A ground-state bootstrap for a spin-½ chain with XIZ, ZXX and X terms

Each site n ∈ ℤ has a spin ½, with Pauli matrices Xₙ, Yₙ, Zₙ, and

H = Σₙ [XₙZₙ₊₂ − 0.5 ZₙXₙ₊₁Xₙ₊₂ + 0.5 Xₙ].

Without a trial state, bound ⟨ZₙXₙ₊₁Xₙ₊₂⟩ and the energy per site, e, in every translation-invariant ground state.

Bounds are rounded outwards (lower ones down, upper ones up). Widths and percentages come from the printed bounds.

A ground state is stationary and no local operator A can lower its energy, so ⟨[H, A]⟩ = 0 and ⟨A†[H, A]⟩ ≥ 0. Here

[H, Xₙ] = 2i(Xₙ₋₂Yₙ − 0.5YₙXₙ₊₁Xₙ₊₂),
[H, Yₙ] = 2i(0.5Zₙ − Xₙ₋₂Xₙ + ZₙZₙ₊₂ − 0.5Zₙ₋₂Xₙ₋₁Zₙ − 0.5Zₙ₋₁ZₙXₙ₊₁ + 0.5XₙXₙ₊₁Xₙ₊₂),
[H, Zₙ] = 2i(−0.5Yₙ − YₙZₙ₊₂ + 0.5Zₙ₋₂Xₙ₋₁Yₙ + 0.5Zₙ₋₁YₙXₙ₊₁).

A semidefinite program over locally translation-invariant density matrices on four spins gives only ⟨ZₙXₙ₊₁Xₙ₊₂⟩ ≥ −0.708. Each line adds one equation, or the real part of one inequality, rescaled and with its strings translated to the origin. It was picked for its gain and brevity, from up to 12 violated ones tried at that step. Its value at the previous optimum and the program's new bound follow.
- A = Y₁ − iZ₁: ⟨2X₁ + 4Z₁ − 2Z₁X₂ + 6X₁Z₃ − 2Z₁X₃ − 5Z₁X₂X₃⟩ ≤ −2 (was 3.54), and now ⟨ZₙXₙ₊₁Xₙ₊₂⟩ ≥ −0.634.
- A = Y₁: ⟨Z₁ − 2X₁X₃ + 2Z₁Z₃ + X₁X₂X₃ − Z₁X₂Z₃ − Z₁Z₂X₃⟩ = 0 (was −0.57), and now ⟨ZₙXₙ₊₁Xₙ₊₂⟩ ≥ −0.625.
- A = Y₁ − 2iZ₁: ⟨5X₁ + 8Z₁ − 4Z₁X₂ + 12X₁Z₃ − 4Z₁X₃ − 11Z₁X₂X₃⟩ ≤ −4 (was −3.63), and now ⟨ZₙXₙ₊₁Xₙ₊₂⟩ ≥ −0.615.
- A = Z₁Y₂: ⟨Y₁Y₂ + Z₁X₂ − Z₁Z₂ + 2X₁Z₂X₃ + 2Y₁Y₂Z₃ − 2Z₁Z₂Z₄ − Z₁X₂X₃X₄ − Z₁X₂Y₃Y₄⟩ = 0 (was −0.47), and now ⟨ZₙXₙ₊₁Xₙ₊₂⟩ ≥ −0.610.

Starting afresh from e ≤ 1.225:
- A = 2Y₁X₂ − iZ₁X₂: ⟨5X₁ + 8Z₁ − 4Z₁X₂ + 28X₁Z₃ − 4Z₁X₃ + 8X₁X₂Z₃ − 19Z₁X₂X₃ − 4X₁Z₂X₃X₄⟩ ≤ −4 (was 40.36), and now e ≤ 0.267.
- A = X₁Z₂ − 2iY₁Z₂: ⟨17X₁ + 4Z₁X₂ + 28X₁Z₃ − 5Z₁X₂X₃ + 8Z₁X₂Z₄⟩ ≤ 0 (was 15.56), and now e ≤ 0.201.
- A = 2Y₂ − X₁Y₂: ⟨5X₁ − 4X₁X₂ + 22X₁Z₃ + 4Z₁X₃ − 8X₁X₂Z₃ − 14Z₁X₂X₃ − 8X₁X₂Z₄ + 4X₁Z₂X₃X₄⟩ ≤ 0 (was 13.86), and now e ≤ 0.126.
No short condition was found that clearly improves ⟨ZₙXₙ₊₁Xₙ₊₂⟩ ≤ 0.708.

The state may be averaged over complex conjugation and over the Pauli strings that commute with H, which settles many equations. With the remaining ones that fit the window (for single strings A within it), and the inequalities of all A on k adjacent spins, the bounds are as follows. Widths are those of e, relative to the estimate |e| ≈ 1.16972 from the trial state below.

spins | k | equations | ⟨ZₙXₙ₊₁Xₙ₊₂⟩ | e | width / |e| | time
3 | 1 | 1 | −0.828 to 1 | −1.530 to 0.129 | 142% | 0.08 s
4 | 2 | 5 | −0.600 to 0.707 | −1.352 to −0.057 | 111% | 0.2 s
5 | 3 | 22 | −0.008 to 0.555 | −1.1841 to −0.518 | 57% | 2 s
6 | 3 | 94 | 0.016 to 0.527 | −1.176 to −0.536 | 55% | 23 s

A matrix-product state of bond dimension 32 has ⟨ZₙXₙ₊₁Xₙ₊₂⟩ = 0.4571 and proves e ≤ −1.16972. On five spins:

conditions | ⟨ZₙXₙ₊₁Xₙ₊₂⟩
equations only | −0.576 to 0.576
equations, k = 1 | −0.503 to 0.576
equations, k = 2 | −0.499 to 0.576
equations, k = 3 | −0.008 to 0.555
e ≤ −1.16972 only | 0.413 to 0.506
equations, k = 3, e ≤ −1.16972 | 0.437 to 0.493

The interval from commutators, of width 0.563, is 6.1 times wider than the one from the trial energy, of width 0.093. On five spins positivity alone gives e ≥ −1.1909, and commutators raise that to −1.1841, closing about 32% of its gap to −1.16972. Without a trial state, the best bounds are 0.016 ≤ ⟨ZₙXₙ₊₁Xₙ₊₂⟩ ≤ 0.527 and −1.176 ≤ e ≤ −0.536. They come from the first table's row for six spins. The programs' certificates are not printed.